A sum of squares for a multi-spin Ising model in a transverse field on an infinite decorated chain of three sites per cell

Each site has a spin ½ with Pauli matrices X, Y, Z, and a string is a product of these. H is the sum of h over all shifts of the site numbers by multiples of 3. Enclose the ground-state energy per cell, e₀, for
  (a) h = Z₁Z₂Z₅ + Z₂Z₄Z₅ + Z₂Z₅Z₆ − 2X₁ − 5X₂ − 2X₃
  (b) h = 2Z₁Z₂Z₅ + Z₂Z₄Z₅ + 2Z₂Z₅Z₆ − 5X₁ − 5X₂ − 3X₃

Bounds are rounded outwards (lower ones down, upper ones up). Unless stated otherwise, percentages come from the rounded numbers as printed.

(a) Giving each term its own lowest eigenvalue, e₀ ≥ −12. The aim is to write the energy as a constant plus squares A†A, whose means cannot be negative. H is unchanged by shifts. Average the ground state over them, and write ≃ between operators that then have equal means. In A†A, two strings with real coefficients leave a cross term only if they commute, and a relative factor i reverses that. Take
  A₁ = 5 + Z₁Z₂Z₅ + Z₂Z₄Z₅ + Z₂Z₅Z₆ − 5X₂
    A₁² = 53 + 10Z₁Z₂Z₅ + 10Z₂Z₄Z₅ + 10Z₂Z₅Z₆ − 50X₂ + 2Z₁Z₄ + 2Z₁Z₆ + 2Z₄Z₆ ≃ 53 + 10Z₁Z₂Z₅ + 10Z₂Z₄Z₅ + 10Z₂Z₅Z₆ − 50X₂ + 2Z₁Z₄ + 2Z₁Z₆ + 2Z₁Z₃
  A₂ = 10 − 5X₁ − 5X₆ − Z₁Z₄ − Z₁Z₆ − Z₄Z₆
    A₂² = 153 − 100X₁ − 100X₆ − 18Z₁Z₄ − 18Z₁Z₆ − 18Z₄Z₆ + 50X₁X₆ + 10X₁Z₄Z₆ + 10Z₁Z₄X₆ ≃ 153 − 100X₁ − 100X₃ − 18Z₁Z₄ − 18Z₁Z₆ − 18Z₁Z₃ + 50X₁X₆ + 10X₁Z₄Z₆ + 10Z₁Z₄X₆
  A₃ = 5X₁ − 5X₆ + Z₁Z₄ − Z₄Z₆
    A₃² = 52 − 50X₁X₆ − 10X₁Z₄Z₆ − 10Z₁Z₄X₆ − 2Z₁Z₆
Let W = 9A₁² + A₂² + A₃², and compare it with the energy term by term:
operator | coefficient in W | in 90h
Z₁Z₂Z₅ | 9·10 = 90 | 90
Z₂Z₄Z₅ | 9·10 = 90 | 90
Z₂Z₅Z₆ | 9·10 = 90 | 90
X₁ | −100 | −180
X₂ | 9·(−50) = −450 | −450
X₃ | −100 | −180
Z₁Z₄ | 9·2 − 18 = 0 | 0
Z₁Z₆ | 9·2 − 18 − 2 = −2 | 0
Z₁Z₃ | 9·2 − 18 = 0 | 0
X₁X₆ | 50 − 50 = 0 | 0
X₁Z₄Z₆ | 10 − 10 = 0 | 0
Z₁Z₄X₆ | 10 − 10 = 0 | 0
1 | 9·53 + 153 + 52 = 682 | 0
So 90h ≃ W − 682 − 80X₁ − 80X₃ + 2Z₁Z₆. As ⟨W⟩ ≥ 0 and no string's mean exceeds 1 in size, e₀ ≥ (−682 − 80 − 80 − 2)/90 = −422/45 ≥ −9.3778.

For an upper bound, take the state with X₁ = X₂ = X₃ = 1, repeated every three sites. Only products of the fixed strings have nonzero means, so ⟨Z₁Z₂Z₅⟩ = ⟨Z₂Z₄Z₅⟩ = ⟨Z₂Z₅Z₆⟩ = 0. This gives ⟨h⟩ = −2 − 5 − 2 = −9.

Hence −9.3778 ≤ e₀ ≤ −9, a gap of 4.2% of the trial energy's depth below the spectrum's mean (at 0). A ring of 12 sites gives −9.129 (uncertified). Of the unrounded lower bound's slack in that ring, in shares rounded to add up, the squares in turn hold 65%, 12%, 9%, and the leftover terms 14%.

(b) Term by term, e₀ ≥ −18. Average as before. Take
  A₁ = 9 + 2Z₁Z₂Z₅ + 2Z₂Z₄Z₅ + 2Z₂Z₅Z₆ − 5X₂ − 3X₅
    A₁² = 127 + 36Z₁Z₂Z₅ + 36Z₂Z₄Z₅ + 36Z₂Z₅Z₆ − 90X₂ − 54X₅ + 8Z₁Z₄ + 8Z₁Z₆ + 8Z₄Z₆ + 30X₂X₅ ≃ 127 + 36Z₁Z₂Z₅ + 36Z₂Z₄Z₅ + 36Z₂Z₅Z₆ − 144X₂ + 8Z₁Z₄ + 8Z₁Z₆ + 8Z₁Z₃ + 30X₂X₅
  A₂ = 8 + 3Z₁Z₂Z₅ − 8X₁ − Z₁Z₄ − Z₁Z₆
    A₂² = 139 + 48Z₁Z₂Z₅ − 128X₁ − 16Z₁Z₄ − 16Z₁Z₆ − 6Z₂Z₄Z₅ − 6Z₂Z₅Z₆ + 2Z₄Z₆ ≃ 139 + 48Z₁Z₂Z₅ − 128X₁ − 16Z₁Z₄ − 16Z₁Z₆ − 6Z₂Z₄Z₅ − 6Z₂Z₅Z₆ + 2Z₁Z₃
  A₃ = 9 + 3Z₂Z₅Z₆ − 8X₆ − Z₄Z₆
    A₃² = 155 + 54Z₂Z₅Z₆ − 144X₆ − 18Z₄Z₆ − 6Z₂Z₄Z₅ ≃ 155 + 54Z₂Z₅Z₆ − 144X₃ − 18Z₁Z₃ − 6Z₂Z₄Z₅
Let W = 2A₁² + A₂² + A₃²:
operator | in W | in 60h
Z₁Z₂Z₅ | 2·36 + 48 = 120 | 120
Z₂Z₄Z₅ | 2·36 − 6 − 6 = 60 | 60
Z₂Z₅Z₆ | 2·36 − 6 + 54 = 120 | 120
X₁ | −128 | −300
X₂ | 2·(−144) = −288 | −300
X₃ | −144 | −180
Z₁Z₄ | 2·8 − 16 = 0 | 0
Z₁Z₆ | 2·8 − 16 = 0 | 0
Z₁Z₃ | 2·8 + 2 − 18 = 0 | 0
X₂X₅ | 2·30 = 60 | 0
1 | 2·127 + 139 + 155 = 548 | 0
So 60h ≃ W − 548 − 172X₁ − 12X₂ − 36X₃ − 60X₂X₅. Thus e₀ ≥ (−548 − 172 − 12 − 36 − 60)/60 = −69/5 = −13.8.

For an upper bound, start from the state with X₁ = X₂ = X₃ = 1, repeated every three sites. With c = cos θ and s = sin θ, U = exp(iθG/2) has U†PU = cP + i·sPG if P anticommutes with G. Apply U, with all its repeats, for
  G = Z₂Z₅Y₆, c₁ = 40/41, s₁ = −9/41
Only products of the fixed strings have nonzero means in the starting state, so ⟨Z₁Z₂Z₅⟩ = ⟨Z₂Z₄Z₅⟩ = 0, ⟨Z₂Z₅Z₆⟩ = s₁ = −9/41, ⟨X₁⟩ = 1, ⟨X₂⟩ = c₁² = 1600/1681, ⟨X₃⟩ = c₁ = 40/41. This gives ⟨h⟩ = 2·(−9/41) − 5 − 5·(1600/1681) − 3·(40/41) ≤ −13.1249.

Hence −13.8 ≤ e₀ ≤ −13.1249, a gap of 5.1% of the trial energy's depth below the spectrum's mean (at 0). A ring of 12 sites gives −13.331. The squares hold 40%, 22%, 15%, and the leftover terms 23%.